(A + E)⊗e pseudo-Jahn–Teller model: sixth level of a sector

A level |s⟩ (σz = −1) and two degenerate levels |i⟩ (σz = +1) are mixed by two degenerate vibrations aᵢ. Their number of quanta, N = Σaᵢ†aᵢ, has no cut-off, and in units of one quantum
H = N + 0.1σz + 0.6Σᵢ(|s⟩⟨i| + |i⟩⟨s|)(aᵢ + aᵢ†).
Enclose the sixth-lowest eigenvalue E among the states that H connects to |s⟩ with no quanta.

Bounds are rounded outwards (lower ones down, upper ones up). Gaps come from the printed numbers.

Rotations and reflections leave one state for each N: (Σaᵢ†²)ʲ on the starting state for N = 2j, and Σaᵢ†|i⟩⟨s| on that for N = 2j+1. Raising an |s⟩ state gives Σaᵢaᵢ† = N + 2 as the squared norm, and lowering it gives N. In this chain d(n) = ⟨n|H|n⟩ and β(n) = ⟨n−1|H|n⟩², counting sites from 0.
d(2j) = 2j − 0.1, β(2j) = 0.36(2j).
d(2j+1) = (2j+1) + 0.1 = 2j + 1.1, β(2j+1) = 0.36(2j+2).
Thus d = −0.1, 1.1, 1.9, 3.1, 3.9, 5.1, 5.9, 7.1, … and β = 0, 0.72, 0.72, 1.44, 1.44, 2.16, 2.16, 2.88, ….

For any weight q > 0, a link can lower the energy by at most qψ(n)² + (β/q)ψ(n−1)², by a completed square. So H ≥ diag R, with R(n) = d(n) − q(n) − β(n+1)/q(n+1) and q(0) = 0. For the tail, q(2j) = 0.25(2j) and q(2j+1) = 0.3(2j+2) give
R(2j) = 2j − 0.1 − 0.25(2j) − 1.2 = 1.5j − 1.3,
R(2j+1) = 2j + 1.1 − 0.3(2j+2) − 1.44 = 1.4j − 0.94.
Beyond site 12, R(n) ≥ R(13) = 7.46 ≥ x = 4.61, so there the pivots of H − x, eliminated inwards by p(n) = d(n) − x − β(n+1)/p(n+1), are at least q(n). From q(13) = 4.2, rounding down:
p(12): 7.29 − 5.04/4.2 → 6.09
p(11): 6.49 − 4.32/6.09 → 5.78
p(10): 5.29 − 4.32/5.78 → 4.542
p(9): 4.49 − 3.6/4.542 → 3.697
p(8): 3.29 − 3.6/3.697 → 2.316
p(7): 2.49 − 2.88/2.316 → 1.246
p(6): 1.29 − 2.88/1.246 → −1.022
p(5): 0.49 + 2.16/1.022 → 2.603
p(4): −0.71 − 2.16/2.603 → −1.54
p(3): −1.51 + 1.44/1.54 → −0.575
p(2): −2.71 + 1.44/0.575 → −0.206
p(1): −3.51 + 0.72/0.206 → −0.015
p(0): −4.71 + 0.72/0.015 → 43.29
With five negative pivots, Sylvester's law of inertia allows at most five levels below x, so E ≥ 4.61.

Cutting the chain after site 12 can only raise each level (Ritz). At x = 4.612, rounding up:
p(12): 7.288 → 7.288
p(11): 6.488 − 4.32/7.288 → 5.896
p(10): 5.288 − 4.32/5.896 → 4.556
p(9): 4.488 − 3.6/4.556 → 3.698
p(8): 3.288 − 3.6/3.698 → 2.315
p(7): 2.488 − 2.88/2.315 → 1.244
p(6): 1.288 − 2.88/1.244 → −1.027
p(5): 0.488 + 2.16/1.027 → 2.592
p(4): −0.712 − 2.16/2.592 → −1.545
p(3): −1.512 + 1.44/1.545 → −0.579
p(2): −2.712 + 1.44/0.579 → −0.224
p(1): −3.512 + 0.72/0.224 → −0.297
p(0): −4.712 + 0.72/0.297 → −2.287
Six are negative, so E < 4.612.

Likewise, with more digits and enough sites to converge, for levels 1 to 7:
level | uncoupled | lower | upper
1 | −0.1 | −0.6223 | −0.6222
2 | 1.1 | 0.6451 | 0.6452
3 | 1.9 | 1.7031 | 1.7032
4 | 3.1 | 2.5669 | 2.5670
5 | 3.9 | 3.6942 | 3.6943
6 | 5.1 | 4.6108 | 4.6109
7 | 5.9 | 5.6411 | 5.6412
Levels 3 and 4 stay at least 0.863 apart.

Levels 5 to 7 have the mean spacing D ≈ 0.973. Each row is a separate certificate, whose pivots keep more digits than the worked ones.
last site kept | lower (pivots) | upper (chain cut there) | gap/D | time
5 | 3.20 (tail) | 6.27 | 3.2 | 4 ms
6 | 3.26 (tail) | 5.30 | 2.1 | 6 ms
8 | 4.58 | 4.69 | 0.11 | 4 ms
10 | 4.6082 | 4.6139 | 0.0059 | 4 ms
13 | 4.6108549 | 4.6108625 | 7.8e-6 | 6 ms
15 | 4.610859776 | 4.610859806 | 3.1e-8 | 4 ms
(tail): set by the least R further out.

The uncertified eigenvector's largest weights are 27% on site 3, 20% on site 7 and 16% on site 4, with ⟨N⟩ ≈ 5.07 and ⟨σz⟩ ≈ 0.109.